Delsarte–Yudin bounds for 58 particles on the sphere S² with the Hertzian repulsion max(0, 1 − r/1.7)^(5/2)

N = 58 classical particles lie on the unit sphere in ℝ³, and r is the chord between two. The energy E sums max(0, 1 − r/1.7)^(5/2) over all 1653 pairs, and E₀ is its minimum. Particles may coincide.

Bounds are rounded outwards (lower ones down, upper ones up). Gaps and the slack on the trial come from the printed bounds, and shares of the slack are rounded so that they add up.

Write max(0, 1 − r/1.7)^(5/2) as f(t), with t = x·y = 1 − r²/2. The zonal polynomials of S² are P₁ = t, P₂ = (3t² − 1)/2, P₃ = (5t³ − 3t)/2, P₄ = (35t⁴ − 30t² + 3)/8, P₅ = (63t⁵ − 70t³ + 15t)/8, … By the addition theorem, each structure factor S_k = 1 + (1/29) Σ_pairs P_k(t) is a sum of squares. For h = Σ c_k P_k,
E = 1682 c₀ − 29 h(1) + Σ_pairs (f − h) + 29 Σ_(k≥1) c_k S_k,
so E₀ ≥ 1682 c₀ − 29 h(1) if h ≤ f and c₁, c₂, … ≥ 0. Numerically f = 0.0917 + 0.208 P₁ + 0.201 P₂ + 0.130 P₃ + 0.0741 P₄ + 0.0489 P₅ + 0.0359 P₆ + 0.0262 P₇ + 0.0204 P₈ + … No coefficient with 1 ≤ k ≤ 20 is below −10⁻⁵.

Linear programs find h, and interval arithmetic proves h ≤ f. The dual optimum (uncertified) gives a particle w partners at each contact point t, and its first negative S_k shows the least degree worth trying next.
degree | t (w) with w ≥ 0.01 | f(t) | lower bound | next S_k ≤ −0.002 (k ≤ 30) | seconds
1 | −0.018 (57) | 0.01 | 17 | S₂ = −27 | 0.06
2 | −1 (14.2), 0.31 (42.8) | 0, 0.053 | 65.6 | S₃ = −30 | 0.03
3 | −0.585 (28.5), 0.548 (28.5) | 0, 0.129 | 106.8 | S₄ = −20 | 0.08
4 | −1 (6.3), −0.304 (29.1), 0.658 (21.5) | 0, 0.001, 0.189 | 118.4 | S₅ = −22 | 0.07
5 | −0.779 (15.8), −0.021 (25.2), 0.739 (16) | 0, 0.01, 0.251 | 123.87 | S₆ = −16 | 0.07
7 | −0.865 (9.8), −0.357 (18.4), 0.306 (18.5), 0.82 (10.3) | 0, 0.0002, 0.052, 0.337 | 128.39 | S₈ = −13 | 0.06
9 | −0.909 (6.6), −0.555 (13.4), −0.034 (16), 0.489 (13.6), 0.858 (7.4) | 0, 0, 0.009, 0.105, 0.391 | 129.506 | S₁₀ = −10 | 0.06
12 | −1 (1), …, −0.095 (5.2), 0.236 (11.3), 0.605 (9.6), 0.876 (5.9) | 0, …, 0.006, 0.039, 0.157, 0.42 | 129.7863 | S₁₃ = −1.2 | 0.1
30 | −0.999 (1), …, 0.279 (5), 0.555 (5.4), 0.649 (4.7), 0.877 (5.8) | 0, …, 0.047, 0.132, 0.183, 0.422 | 129.7956 | – | 0.1

The best of 300 descents has, numerically, the point group D2, 15 kinds of site and the Delaunay coordinations 5 (×12), 6 (×46), with t from −1 to 0.898. Its S_k start 0, 1.1×10⁻⁵, 2.0×10⁻⁵, 0.00015, 0.00040, 0.00078, 0.00036, 0.0038. Its verified energy gives 129.7956 ≤ E₀ ≤ 129.8347. Random positions average 151.66, so the correlation energy (the amount that the upper bound saves) is 21.83. Relative to the correlation energy, the gap is 517% at degree 1, 294% at 2, 106% at 3, 52% at 4, 27% at 5, 6.6% at 7, 1.5% at 9, 0.22% at 12 and 0.18% at 30.

A short certificate is exactly
h = 0.089616 + 0.20267 P₁ + 0.19132 P₂ + 0.11813 P₃ + 0.06014 P₄ + 0.03372 P₅ + 0.01981 P₆ + 0.01028 P₇ + 0.0046 P₈ + 0.0021 P₉,
with h ≤ f proved on 36 subintervals. It has h(1) = 0.732386 against f(1) = 1, so E₀ ≥ 129.494. Its slack on the trial is 0.341. From unrounded values, the S_k supply 0.8% of that. The table shares out the rest, assigning the trial's pairs to the nearest local minimum of f − h.
t | P₁, P₂, P₃, P₄, P₅, P₆, P₇, P₈, P₉ | f | h | pairs | share of slack
−0.909 | −0.909, 0.739, −0.514, 0.263, −0.02, −0.187, 0.332, −0.403, 0.396 | 0 | −0.000016 | 205 | 15.4%
−0.556 | −0.556, −0.036, 0.404, −0.366, 0.043, 0.261, −0.307, 0.091, 0.177 | 0 | −0.000009 | 242 | 6.3%
−0.385 | −0.385, −0.278, 0.435, −0.085, −0.289, 0.275, 0.051, −0.277, 0.156 | 0.000064 | 0.000009 | 232 | 4.2%
−0.033 | −0.033, −0.498, 0.049, 0.371, −0.062, −0.305, 0.071, 0.263, −0.08 | 0.009382 | 0.009375 | 366 | 10.0%
0.489 | 0.489, −0.141, −0.441, −0.272, 0.114, 0.328, 0.201, −0.103, −0.274 | 0.104597 | 0.104597 | 400 | 28.2%
0.858 | 0.858, 0.604, 0.292, −0.015, −0.256, −0.391, −0.403, −0.307, −0.139 | 0.390510 | 0.390501 | 208 | 35.1%

The same h gives E₀ ≥ 0.044808N² − 0.366193N for every N.
N | lower | upper
56 | 120.011 | 120.296
57 | 124.708 | 125.020
58 | 129.494 | 129.8347
59 | 134.371 | 134.740
60 | 139.337 | 139.732